Weighted clusters for the SU(3) Heisenberg model on the pendant-spin hexagonal close-packed lattice, J = (1, 1, 1)

SU(3) spins, each with three colours, sit on the infinite hexagonal close-packed lattice with one extra site hanging from every site. Its 3D cell has four sites (A1, A2, B1, B2), and A1(1,0,0) is A1 shifted by (1,0,0) cells. Each cell's 14 bonds form three symmetry classes:
class 1, J₁ = 1: A1–A1(1,0,0), A1–A1(0,1,0), A1–A1(1,1,0), A2–A2(1,0,0), A2–A2(0,1,0), A2–A2(1,1,0) (in a layer, making sheets)
class 2, J₂ = 1: A1–A2, A1–A2(−1,0,0), A1–A2(0,1,0), A1–A2(0,0,−1), A1–A2(−1,0,−1), A1–A2(0,1,−1) (between layers, making a connected net)
class 3, J₃ = 1: A1–B1, A2–B2 (to the pendant sites, making dimers)
H = Σ J Pᵢⱼ counts each bond once. Pᵢⱼ swaps two sites' colours. Bound the ground-state energy per site, e.

Bounds are rounded outwards (lower ones down, upper ones up), and a tiny safety margin can shift even round values. Unless stated otherwise, gaps and percentages come from the printed numbers.

Let p₁, p₂, p₃ be the means of ⟨P⟩ over each class. Then e = 1.5 p₁ + 1.5 p₂ + 0.5 p₃. The contents of Young diagrams with at most three rows show p₃ ≥ −1 on a bond and 6p₁ + 6p₂ + p₃ ≥ −2 on a 13-arm star. Multiplying by 0.25 and 0.25 and summing gives e ≥ −0.7500.

Any state bounds e from above. These repeat a unit along the given cell vectors, perhaps with commuting or disjoint gates on top, so that interval arithmetic can evaluate them on the infinite lattice.
optimized unit | repeated by | e ≤
16 unentangled spins | (2,0,0) (0,2,0) (0,0,1) | 0.3334
one 10-site and two 1-site clusters | (2,1,0) (1,2,0) (0,0,1) | 0.1752
one 10-site and six 1-site clusters joined by two 3-site and two 2-site gates | (2,0,0) (0,2,0) (0,0,1) | 0.1162

For Anderson's cluster bound, spread one cell's total couplings, 6 for p₁, 6 for p₂ and 2 for p₃, over the matching terms in a cluster, to make an operator W. Averaged over its symmetry copies, ⟨W⟩ = 4e in the ground state, so e ≥ λ/4 for its lowest eigenvalue λ. The weights can be tuned, and other terms added with weights that cancel over equivalent places, since neither changes that average. These are five of 30 clusters tried with tuned weights, each the best trade-off of bound and simplicity in its size range, except III, picked as a weaker contrast:
I, a class-1 triangle with three of its 26 neighbours: A1, A1(1,0,0), A1(0,−1,0), B1(1,0,0), A2, A2(0,0,−1)
II, a class-1 bond with six of its 20 neighbours: A1, A1(1,0,0), A1(0,−1,0), A1(1,1,0), A2, A2(0,0,−1), B1, B1(1,0,0)
III, A1 with seven of its 13 neighbours: A1, B1, A2, A2(−1,0,0), A2(0,1,0), A2(0,0,−1), A2(−1,0,−1), A2(0,1,−1)
IV, a class-3 bond with seven of its twelve neighbours: A1, B1, A1(−1,−1,0), A1(−1,0,0), A2(−1,0,0), A2(−1,0,−1), A2(0,1,0), A2(0,1,−1), A1(0,1,0)
V, a class-3 bond with nine of its twelve neighbours: A1, B1, A1(−1,−1,0), A1(−1,0,0), A2(−1,0,0), A2(−1,0,−1), A2(0,1,0), A2(0,1,−1), A1(0,1,0), A1(1,1,0), A1(0,−1,0)

The table has certified lower bounds on e, with the number of free weights in brackets. The gap is from a row's best bound to the best trial state's energy, relative to 1.0505, that state's depth below the infinite-temperature energy 7/6.
cluster | sites | bonds by class | equal weights | tuned weights | added pair terms | added three-site terms | gap | seconds
I | 6 | 3+6+1 | −1.2501 | −1.0180 (2) | none free | −1.0083 (4) | 107% | 0.3
II | 8 | 5+6+2 | −1.0900 | −0.9365 (3) | −0.9316 (5) | −0.8905 (10) | 96% | 0.7
III | 8 | 6+6+1 | −1.5001 | none free | none free | none free | 154% | 0.1
IV | 9 | 7+10+1 | −1.1842 | −0.7489 (9) | −0.7435 (14) | −0.6798 (39) | 76% | 3
V | 11 | 11+12+1 | −1.1694 | −0.5993 (14) | −0.5941 (28) | not run | 68% | 13
On V, tuned weights close 44% of the gap from −1.1694 and added pair terms 0.40%. The 6 sites of I beat the 8 of III by 0.4918.

Number the sites of V from 1 to 11. Each row's terms share its weight evenly.
for | terms | equal weight | mean in a ground state of that W | tuned weight
p₁ | 1–3 | 6/11 | 0.506 | 1.151
p₁ | 1–4 | 6/11 | 0.203 | 1.04
p₁ | 1–9 | 6/11 | 0.329 | 1.086
p₁ | 1–10 | 6/11 | 0.383 | 0.994
p₁ | 1–11 | 6/11 | −0.657 | 0.588
p₁ | 3–4 | 6/11 | −0.779 | 0.424
p₁ | 3–11 | 6/11 | −0.343 | 0.073
p₁ | 4–9 | 6/11 | −0.122 | 0.156
p₁ | 5–7, 6–8 | 12/11 | −0.500 | 0.127
p₁ | 9–10 | 6/11 | −0.958 | 0.361
p₂ | 1–5, 1–6 | 1 | 0.099 | 2.115
p₂ | 1–7, 1–8 | 1 | 0.166 | 2.139
p₂ | 3–5, 3–6 | 1 | −0.397 | 0.474
p₂ | 4–5, 4–6 | 1 | −0.398 | 0.466
p₂ | 7–9, 8–9 | 1 | −0.396 | 0.454
p₂ | 7–10, 8–10 | 1 | −0.472 | 0.352
p₃ | 1–2 | 2 | −0.974 | 2
Equal weights let p₁ be −0.958 on 9–10 but 0.506 on the equivalent 1–3. Tuning gives these two terms the weights 0.36 and 1.2, and both means become −0.039 in a mixture of the tuned W's lowest states. For the Young diagrams [5,5,1], [6,4,1], [5,3,3], [6,3,2], [5,4,2], W's lowest levels are −2.3972, −2.3964, −2.3960, −2.3956, −2.3449, and no other sector goes below the least of them. With these rounded weights, interval Cholesky factorization proves W ≥ −2.3972, so e ≥ −0.5993.

That optimum still tells apart operators that the lattice makes equivalent. Added terms equalize the sets (a), (b) and (c) in turn, each the best of up to four tried, using nine of the 14 further free weights.
set | added terms | mean just before its turn | weight
(a) | P on 2–3 | 0.742 | −0.001
(a) | P on 2–4 | 0.304 | 0.018
(a) | P on 2–9 | 0.638 | 0.013
(a) | P on 2–10 | 0.140 | 0.005
(a) | P on 2–11 | −0.399 | −0.035
(b) | P on 3–7, 3–8 | 0.584 | −0.019
(b) | P on 5–10, 6–10 | 0.582 | 0.078
(b) | P on 7–11, 8–11 | 0.454 | −0.059
(c) | P on 3–9 | 0.583 | −0.048
(c) | P on 4–10 | 0.610 | 0.037
(c) | P on 4–11 | 0.652 | 0.024
(c) | P on 10–11 | 0.598 | −0.013
The 17 earlier weights are now 1.048, 1.043, 1.019, 1.037, 0.7, 0.41, 0.107, 0.128, 0.185, 0.323, 2.145, 2.125, 0.513, 0.432, 0.439, 0.346, 2. With this rounding, W ≥ −2.3781, so e ≥ −0.5946, a gain of 0.0047. With unrounded weights, the three steps bring 77%, 17% and 6% of the gain. The table's −0.5941 comes from a separate certificate, with all 28 free weights tuned to seven decimals.

The best lower bound is the table's entry for V with added pair terms, whose certificate isn't printed. So −0.5941 ≤ e ≤ 0.1162, which is 0.2172 to 0.9275 below the unentangled state's 0.3334.
uncertified mean | optimum of cluster V | best trial state | difference × coefficient in e
p₁ | −0.0324 | 0.0753 | 0.1616
p₂ | −0.1744 | 0.0725 | 0.3704
p₃ | −0.5676 | −0.2112 | 0.1782
The last column adds up to 0.7102, which differs from cluster V's gap of 0.7103 owing to rounding.

Retuning cluster IV, without added terms, at other values of J₃ gives these bounds, beside its uncertified means:
J₃ | e ≥ | p₁ | p₂ | p₃
0.25 | −0.6383 | −0.31 | −0.12 | 0.01
0.5 | −0.6497 | −0.30 | −0.10 | −0.19
0.75 | −0.6879 | −0.28 | −0.07 | −0.42
1.25 | −0.8248 | −0.23 | −0.05 | −0.65
1.5 | −0.9115 | −0.21 | −0.04 | −0.73
2 | −1.1064 | −0.17 | −0.02 | −0.82